# Squares that vanish on the high-spin state: the three half-filled orbitals of TiSe⁺ at 2.37 Å, taken as a quartet

TiSe⁺, with its nuclei 2.37 Å apart along z. We keep 3 electrons in 3 localized ROHF/def2-SVP orbitals of the quartet, and freeze the other 52. Half filled in the mean field: 1 = dxy(Ti), 2 = dz²(Ti), 3 = py(Se).

H = Σ h_pq E_pq + ½ Σ (pq|rs) (E_pq E_rs − δ_qr E_ps), where E_pq = a†_p↑ a_q↑ + a†_p↓ a_q↓. It is defined by these rounded integrals, in millihartree, with h_pq = h_qp and (pq|rs) = (qp|rs) = (rs|pq). Any others are zero.
h11 = −1479, h22 = −1435, h33 = −1029
(11|11) = 679, (11|22) = 587, (11|33) = 226, (22|22) = 603, (22|33) = 231, (33|33) = 405
(12|12) = 30, (13|13) = 1, (23|23) = 2

Proved bounds are rounded outwards. Means, estimates and other approximate numbers below are rounded one at a time, so a list of them can miss its exact total in the last digit, and one that shows as zero may just be small.

The determinant |↑↑↑⟩, with every spin up, is the only one with its spin, so it is an exact eigenstate. Its energy is E₀ = −1479 − 1435 − 1029 + 587 + 226 + 231 − 30 − 1 − 2 = −2932. Is it the lowest state of 3 electrons, and by how much? The aim is to decide that by writing H − E₀ as a sum of squares |A|² = A†A with nothing left over.

Diagonalizing in floating point finds no lower state, so try to prove that there is none.

## Which squares can appear

The squares must add up to zero in this state, so each A must annihilate it. Write E12 for E_pq with p = 1 and q = 2, n1 = E11 and T12 = E12 + E21. The state has no singlet pair to remove and no room to add one, so P_pp = a_p↓ a_p↑ and P_pq = a_q↓ a_p↑ + a_p↓ a_q↑ annihilate it, and so do their adjoints. No electron can move either, so E_pq − δ_pq annihilates it too. Operators that remove a triplet pair don't, so the repulsion of triplet pairs has to be disposed of in some other way. Between the pairs pq and rs it is (pr|qs) − (ps|qr), with the lower triangle
12: 557
13: 0, 225
23: 0, 0, 229

## Cancelling the triplet repulsion

Each electron has two partners, so for any symmetric matrix λ we may subtract λ(1) + λ(2) from the repulsion of every pair if we add 2 λ to h. With three orbitals, λ has just as many elements as the triplet matrix, and cancels it exactly. The diagonal needs λ_pp + λ_qq = (pp|qq) − (pq|pq), and the rest λ_pq = (pq|rr) − (pr|rq), where r is the third orbital:
λ11 = 276.5, λ22 = 280.5, λ33 = −51.5

What remains is H − E₀ = Σ M_xy P_x†P_y + f. Between the pairs pq and rs, M is half of (pr|qs) + (ps|qr) for the shifted repulsion:
P11: 126
P22: 30, 42
P33: 1, 2, 508
P12: 0, 0, 0, 30
P13: 0, 0, 0, 0, 1
P23: 0, 0, 0, 0, 0, 2
The one-electron part f vanishes in the high-spin state. With its highest level taken as zero, it is
f = 310 − 52 n1 − 258 n3

## Paying for the one-electron part

Let N_s = Σ |P_pp|² + ½ Σ_{p<q} |P_pq|² count the singlet pairs. It equals (3.75 − S(S + 1))/2 for total spin S, and so does the same sum for the adjoints. Call the margin of a matrix the largest γ for which its quadratic form is still a sum of squares after subtracting γ N_s. It is the lowest eigenvalue between normalized pairs, which we round down and check exactly. M has the margin 2, but f favours pairing the electrons in its lowest eigenvectors, and has to be paid for first.

The squares of the adjoints supply one-electron terms. For different p, q and r,
P_pp P_pp† − P_pp† P_pp = 1 − n_p
P_pq P_pq† − P_pq† P_pq = 2 − n_p − n_q
P_pq P_pp† − P_pp† P_pq = −E_pq
P_rq P_rp† − P_rp† P_rq = −E_pq
So look for a symmetric Q with Σ Q_xy (P_y P_x† − P_x† P_y) = f, up to a multiple of the fixed number of electrons. Then what remains is Σ Q_xy P_y P_x† + Σ (M − Q)_xy P_x†P_y. The simplest solution pays for each level with its own P_pp, and for each hop with the P_pp of the lower of its two orbitals:
Q(P11, P11) = 52, Q(P33, P33) = 258
Q has the margin 0 and M − Q has 2, so H − E₀ ≥ 2 N_s.

There are more unknowns than equations, so the other pairs can share the load. A numerical search for the largest total margin reaches about 2.0 (computed, not proved), and its rounded Q gains nothing over the simplest solution, so we keep the simplest one.

## Result

So it is proved that the multiplet with S = 3/2 is the only ground state of this Hamiltonian, as Hund's first rule would suggest, with the energy −2932 exactly, and that every other spin lies above it by at least the amount in the table. Only these orbitals take part, and they were optimized for one spin, so this doesn't settle the molecule's own spin.
The last column comes from diagonalizing in floating point, and isn't part of the proof.

| S | N_s | lower bound on its energy minus E₀ | computed |
| --- | --- | --- | --- |
| 1/2 | 1.5 | 3 | 4.5 |

# The same method for the three half-filled orbitals of Ni(NH₃)O⁺, taken as a quartet

Ni(NH₃)O⁺, linear at the metal. Its heavy atoms lie along y. We keep 3 electrons in 3 localized ROHF/def2-SVP orbitals of the quartet, and freeze the other 42. Half filled in the mean field: 1 = d(Ni), 2 = d′(Ni), 3 = pz(O).

H = Σ h_pq E_pq + ½ Σ (pq|rs) (E_pq E_rs − δ_qr E_ps), where E_pq = a†_p↑ a_q↑ + a†_p↓ a_q↓. It is defined by these rounded integrals, in millihartree, with h_pq = h_qp and (pq|rs) = (qp|rs) = (rs|pq). Any others are zero.
h11 = −2148, h22 = −2169, h33 = −1465, h12 = −12
(11|11) = 957, (11|22) = 891, (11|33) = 345, (22|22) = 983, (22|33) = 356, (33|33) = 757
(12|12) = 40, (13|13) = 3, (23|23) = 3
(11|12) = 8, (22|12) = 7, (33|12) = 4

The determinant |↑↑↑⟩, with every spin up, is the only one with its spin, so it is an exact eigenstate. Its energy is E₀ = −2148 − 2169 − 1465 + 891 + 345 + 356 − 40 − 3 − 3 = −4236. Is it the lowest state of 3 electrons, and by how much? The aim is to decide that by writing H − E₀ as a sum of squares |A|² = A†A with nothing left over.

Diagonalizing in floating point finds no lower state, so try to prove that there is none.

## Which squares can appear

The state has no singlet pair to remove and no room to add one, so P_pp = a_p↓ a_p↑ and P_pq = a_q↓ a_p↑ + a_p↓ a_q↑ annihilate it, and so do their adjoints. Operators that remove a triplet pair don't, so the repulsion of triplet pairs has to be disposed of in some other way. Between the pairs pq and rs it is (pr|qs) − (ps|qr), with the lower triangle
12: 851
13: 0, 342
23: 0, 4, 353

## Cancelling the triplet repulsion

Each electron has two partners, so for any symmetric matrix λ we may subtract λ(1) + λ(2) from the repulsion of every pair if we add 2 λ to h. The diagonal needs λ_pp + λ_qq = (pp|qq) − (pq|pq), and the rest λ_pq = (pq|rr) − (pr|rq), where r is the third orbital:
λ11 = 420, λ22 = 431, λ33 = −78, λ12 = 4

What remains is H − E₀ = Σ M_xy P_x†P_y + f. Between the pairs pq and rs, M is half of (pr|qs) + (ps|qr) for the shifted repulsion:
P11: 117
P22: 40, 121
P33: 3, 3, 913
P12: 4, 3, 0, 40
P13: 0, 0, 0, 0, 3
P23: 0, 0, 0, 0, 0, 3
The one-electron part f vanishes in the high-spin state. With its highest level taken as zero, it is
f = 315 − n1 − 314 n3 − 4 T12

## Paying for the one-electron part

Let N_s = Σ |P_pp|² + ½ Σ_{p<q} |P_pq|² count the singlet pairs. It equals (3.75 − S(S + 1))/2 for total spin S, and so does the same sum for the adjoints. M has the margin 6, but f favours pairing the electrons in its lowest eigenvectors, and has to be paid for first.

The simplest solution pays for each level with its own P_pp, and for each hop with the P_pp of the lower of its two orbitals:
Q(P11, P11) = 1, Q(P33, P33) = 314, Q(P11, P12) = 4
Q has the margin −5.2 and M − Q has 6, so H − E₀ ≥ 0.8 N_s.

A numerical search for the largest total margin reaches about 6.0 (computed, not proved), and its rounded Q is
Q(P11, P11) = 2, Q(P22, P22) = 1, Q(P33, P33) = 318, Q(P12, P12) = 3, Q(P11, P22) = 1, Q(P11, P12) = 2, Q(P22, P12) = 2
Q has the margin −0.4 and M − Q has 6, so H − E₀ ≥ 5.6 N_s.

## Result

So it is proved that the multiplet with S = 3/2 is the only ground state of this Hamiltonian, as Hund's first rule would suggest, with the energy −4236 exactly, and that every other spin lies above it by at least the amount in the table. Only these orbitals take part, and they were optimized for one spin, so this doesn't settle the molecule's own spin.
The last column comes from diagonalizing in floating point, and isn't part of the proof.

| S | N_s | lower bound on its energy minus E₀ | computed |
| --- | --- | --- | --- |
| 1/2 | 1.5 | 8.4 | 9.0 |

# The same method for the three half-filled orbitals of Ni(NH₃)O⁺ with its Ni–N bond stretched to 2.25 Å, taken as a quartet

Ni(NH₃)O⁺, linear at the metal, with its Ni–N bond stretched from 1.97 to 2.25 Å. Its heavy atoms lie along y. We keep 3 electrons in 3 localized ROHF/def2-SVP orbitals of the quartet, and freeze the other 42. Half filled in the mean field: 1 = d(Ni), 2 = dxy(Ni), 3 = pz(O).

H = Σ h_pq E_pq + ½ Σ (pq|rs) (E_pq E_rs − δ_qr E_ps), where E_pq = a†_p↑ a_q↑ + a†_p↓ a_q↓. It is defined by these rounded integrals, in millihartree, with h_pq = h_qp and (pq|rs) = (qp|rs) = (rs|pq). Any others are zero.
h11 = −2162, h22 = −2186, h33 = −1473, h12 = −2
(11|11) = 961, (11|22) = 897, (11|33) = 346, (22|22) = 991, (22|33) = 358, (33|33) = 758
(12|12) = 41, (13|13) = 3, (23|23) = 3
(11|12) = 1, (22|12) = 1, (33|12) = 1

The determinant |↑↑↑⟩, with every spin up, is the only one with its spin, so it is an exact eigenstate. Its energy is E₀ = −2162 − 2186 − 1473 + 897 + 346 + 358 − 41 − 3 − 3 = −4267. Is it the lowest state of 3 electrons, and by how much? The aim is to decide that by writing H − E₀ as a sum of squares |A|² = A†A with nothing left over.

Diagonalizing in floating point finds no lower state, so try to prove that there is none.

## Which squares can appear

The state has no singlet pair to remove and no room to add one, so P_pp = a_p↓ a_p↑ and P_pq = a_q↓ a_p↑ + a_p↓ a_q↑ annihilate it, and so do their adjoints. Operators that remove a triplet pair don't, so the repulsion of triplet pairs has to be disposed of in some other way. Between the pairs pq and rs it is (pr|qs) − (ps|qr), with the lower triangle
12: 856
13: 0, 343
23: 0, 1, 355

## Cancelling the triplet repulsion

Each electron has two partners, so for any symmetric matrix λ we may subtract λ(1) + λ(2) from the repulsion of every pair if we add 2 λ to h. The diagonal needs λ_pp + λ_qq = (pp|qq) − (pq|pq), and the rest λ_pq = (pq|rr) − (pr|rq), where r is the third orbital:
λ11 = 422, λ22 = 434, λ33 = −79, λ12 = 1

What remains is H − E₀ = Σ M_xy P_x†P_y + f. Between the pairs pq and rs, M is half of (pr|qs) + (ps|qr) for the shifted repulsion:
P11: 117
P22: 41, 123
P33: 3, 3, 916
P12: 0, 0, 0, 41
P13: 0, 0, 0, 0, 3
P23: 0, 0, 0, 0, 0, 3
The one-electron part f vanishes in the high-spin state. With its highest level taken as zero, it is
f = 313 − 313 n3

## Paying for the one-electron part

Let N_s = Σ |P_pp|² + ½ Σ_{p<q} |P_pq|² count the singlet pairs. It equals (3.75 − S(S + 1))/2 for total spin S, and so does the same sum for the adjoints. M has the margin 6, but f favours pairing the electrons in its lowest eigenvectors, and has to be paid for first.

The simplest solution pays for each level with its own P_pp, and for each hop with the P_pp of the lower of its two orbitals:
Q(P33, P33) = 313
Q has the margin 0 and M − Q has 6, so H − E₀ ≥ 6 N_s.

A numerical search for the largest total margin reaches about 6.0 (computed, not proved), and its rounded Q gains nothing over the simplest solution, so we keep the simplest one.

## Result

So it is proved that the multiplet with S = 3/2 is the only ground state of this Hamiltonian, as Hund's first rule would suggest, with the energy −4267 exactly, and that every other spin lies above it by at least the amount in the table. Only these orbitals take part, and they were optimized for one spin, so this doesn't settle the molecule's own spin.
The last column comes from diagonalizing in floating point, and isn't part of the proof.

| S | N_s | lower bound on its energy minus E₀ | computed |
| --- | --- | --- | --- |
| 1/2 | 1.5 | 9 | 9.0 |

# The same method for the three half-filled orbitals of Ni(NH₃)O⁺ with its Ni–N bond stretched to 3.05 Å, taken as a quartet

Ni(NH₃)O⁺, linear at the metal, with its Ni–N bond stretched from 1.97 to 3.05 Å. Its heavy atoms lie along y. We keep 3 electrons in 3 localized ROHF/def2-SVP orbitals of the quartet, and freeze the other 42. Half filled in the mean field: 1 = d(Ni), 2 = dxy(Ni), 3 = pz(O).

H = Σ h_pq E_pq + ½ Σ (pq|rs) (E_pq E_rs − δ_qr E_ps), where E_pq = a†_p↑ a_q↑ + a†_p↓ a_q↓. It is defined by these rounded integrals, in millihartree, with h_pq = h_qp and (pq|rs) = (qp|rs) = (rs|pq). Any others are zero.
h11 = −2196, h22 = −2214, h33 = −1496
(11|11) = 964, (11|22) = 896, (11|33) = 348, (22|22) = 986, (22|33) = 359, (33|33) = 761
(12|12) = 41, (13|13) = 3, (23|23) = 3

The determinant |↑↑↑⟩, with every spin up, is the only one with its spin, so it is an exact eigenstate. Its energy is E₀ = −2196 − 2214 − 1496 + 896 + 348 + 359 − 41 − 3 − 3 = −4350. Is it the lowest state of 3 electrons, and by how much? The aim is to decide that by writing H − E₀ as a sum of squares |A|² = A†A with nothing left over.

Diagonalizing in floating point finds no lower state, so try to prove that there is none.

## Which squares can appear

The state has no singlet pair to remove and no room to add one, so P_pp = a_p↓ a_p↑ and P_pq = a_q↓ a_p↑ + a_p↓ a_q↑ annihilate it, and so do their adjoints. Operators that remove a triplet pair don't, so the repulsion of triplet pairs has to be disposed of in some other way. Between the pairs pq and rs it is (pr|qs) − (ps|qr), with the lower triangle
12: 855
13: 0, 345
23: 0, 0, 356

## Cancelling the triplet repulsion

Each electron has two partners, so for any symmetric matrix λ we may subtract λ(1) + λ(2) from the repulsion of every pair if we add 2 λ to h. The diagonal needs λ_pp + λ_qq = (pp|qq) − (pq|pq), and the rest λ_pq = (pq|rr) − (pr|rq), where r is the third orbital:
λ11 = 422, λ22 = 433, λ33 = −77

What remains is H − E₀ = Σ M_xy P_x†P_y + f. Between the pairs pq and rs, M is half of (pr|qs) + (ps|qr) for the shifted repulsion:
P11: 120
P22: 41, 120
P33: 3, 3, 915
P12: 0, 0, 0, 41
P13: 0, 0, 0, 0, 3
P23: 0, 0, 0, 0, 0, 3
The one-electron part f vanishes in the high-spin state. With its highest level taken as zero, it is
f = 306 − 4 n1 − 302 n3

## Paying for the one-electron part

Let N_s = Σ |P_pp|² + ½ Σ_{p<q} |P_pq|² count the singlet pairs. It equals (3.75 − S(S + 1))/2 for total spin S, and so does the same sum for the adjoints. M has the margin 6, but f favours pairing the electrons in its lowest eigenvectors, and has to be paid for first.

The simplest solution pays for each level with its own P_pp, and for each hop with the P_pp of the lower of its two orbitals:
Q(P11, P11) = 4, Q(P33, P33) = 302
Q has the margin 0 and M − Q has 6, so H − E₀ ≥ 6 N_s.

A numerical search for the largest total margin reaches about 6.0 (computed, not proved), and its rounded Q gains nothing over the simplest solution, so we keep the simplest one.

## Result

So it is proved that the multiplet with S = 3/2 is the only ground state of this Hamiltonian, as Hund's first rule would suggest, with the energy −4350 exactly, and that every other spin lies above it by at least the amount in the table. Only these orbitals take part, and they were optimized for one spin, so this doesn't settle the molecule's own spin.
The last column comes from diagonalizing in floating point, and isn't part of the proof.

| S | N_s | lower bound on its energy minus E₀ | computed |
| --- | --- | --- | --- |
| 1/2 | 1.5 | 9 | 9.0 |

# The same method for the three half-filled orbitals of NiCO⁺ with its Ni–C bond stretched to 2.50 Å, taken as a quartet

NiCO⁺, with its Ni–C bond stretched from 1.76 to 2.50 Å. It lies along z. Bond lengths in Å: C–O 1.15. We keep 3 electrons in 3 localized ROHF/def2-SVP orbitals of the quartet, and freeze the other 38. Half filled in the mean field: 1 = dxy(Ni), 2 = dz²(Ni), 3 = s(Ni).

H = Σ h_pq E_pq + ½ Σ (pq|rs) (E_pq E_rs − δ_qr E_ps), where E_pq = a†_p↑ a_q↑ + a†_p↓ a_q↓. It is defined by these rounded integrals, in millihartree, with h_pq = h_qp and (pq|rs) = (qp|rs) = (rs|pq). Any others are zero.
h11 = −2371, h22 = −2358, h33 = −1355, h23 = −74
(11|11) = 1044, (11|22) = 945, (11|33) = 420, (22|22) = 1032, (22|33) = 418, (33|33) = 335
(12|12) = 46, (13|13) = 8, (23|23) = 12
(11|23) = 45, (22|23) = 52, (33|23) = 9
(12|13) = 3

The determinant |↑↑↑⟩, with every spin up, is the only one with its spin, so it is an exact eigenstate. Its energy is E₀ = −2371 − 2358 − 1355 + 945 + 420 + 418 − 46 − 8 − 12 = −4367. Is it the lowest state of 3 electrons, and by how much? The aim is to decide that by writing H − E₀ as a sum of squares |A|² = A†A with nothing left over.

Diagonalizing in floating point finds no lower state, so try to prove that there is none.

## Which squares can appear

The state has no singlet pair to remove and no room to add one, so P_pp = a_p↓ a_p↑ and P_pq = a_q↓ a_p↑ + a_p↓ a_q↑ annihilate it, and so do their adjoints. Operators that remove a triplet pair don't, so the repulsion of triplet pairs has to be disposed of in some other way. Between the pairs pq and rs it is (pr|qs) − (ps|qr), with the lower triangle
12: 899
13: 42, 412
23: 0, 0, 406

## Cancelling the triplet repulsion

Each electron has two partners, so for any symmetric matrix λ we may subtract λ(1) + λ(2) from the repulsion of every pair if we add 2 λ to h. The diagonal needs λ_pp + λ_qq = (pp|qq) − (pq|pq), and the rest λ_pq = (pq|rr) − (pr|rq), where r is the third orbital:
λ11 = 452.5, λ22 = 446.5, λ33 = −40.5, λ23 = 42

What remains is H − E₀ = Σ M_xy P_x†P_y + f. Between the pairs pq and rs, M is half of (pr|qs) + (ps|qr) for the shifted repulsion:
P11: 139
P22: 46, 139
P33: 8, 12, 416
P12: 0, 0, 0, 46
P13: 0, 0, 0, 3, 8
P23: 3, 10, −33, 0, 0, 12
The one-electron part f vanishes in the high-spin state. With its highest level taken as zero, it is
f = 59 − 30 n1 − 29 n2 + 10 T23

## Paying for the one-electron part

Let N_s = Σ |P_pp|² + ½ Σ_{p<q} |P_pq|² count the singlet pairs. It equals (3.75 − S(S + 1))/2 for total spin S, and so does the same sum for the adjoints. M has the margin 15.5, but f favours pairing the electrons in its lowest eigenvectors, and has to be paid for first.

The simplest solution pays for each level with its own P_pp, and for each hop with the P_pp of the lower of its two orbitals:
Q(P11, P11) = 30, Q(P22, P22) = 29, Q(P22, P23) = −10
Q has the margin −5.8 and M − Q has 9, so H − E₀ ≥ 3.2 N_s.

A numerical search for the largest total margin reaches about 14.4 (computed, not proved), and its rounded Q is
Q(P11, P11) = 45, Q(P22, P22) = 43, Q(P33, P33) = 38, Q(P12, P12) = 24, Q(P23, P23) = 1, Q(P11, P22) = 16, Q(P11, P33) = 11, Q(P11, P23) = −1, Q(P22, P33) = 40, Q(P22, P23) = −5, Q(P33, P23) = −5
Q has the margin 0 and M − Q has 13.5, so H − E₀ ≥ 13.5 N_s.

## Result

So it is proved that the multiplet with S = 3/2 is the only ground state of this Hamiltonian, as Hund's first rule would suggest, with the energy −4367 exactly, and that every other spin lies above it by at least the amount in the table. Only these orbitals take part, and they were optimized for one spin, so this doesn't settle the molecule's own spin.
The last column comes from diagonalizing in floating point, and isn't part of the proof.

| S | N_s | lower bound on its energy minus E₀ | computed |
| --- | --- | --- | --- |
| 1/2 | 1.5 | 20.25 | 21.9 |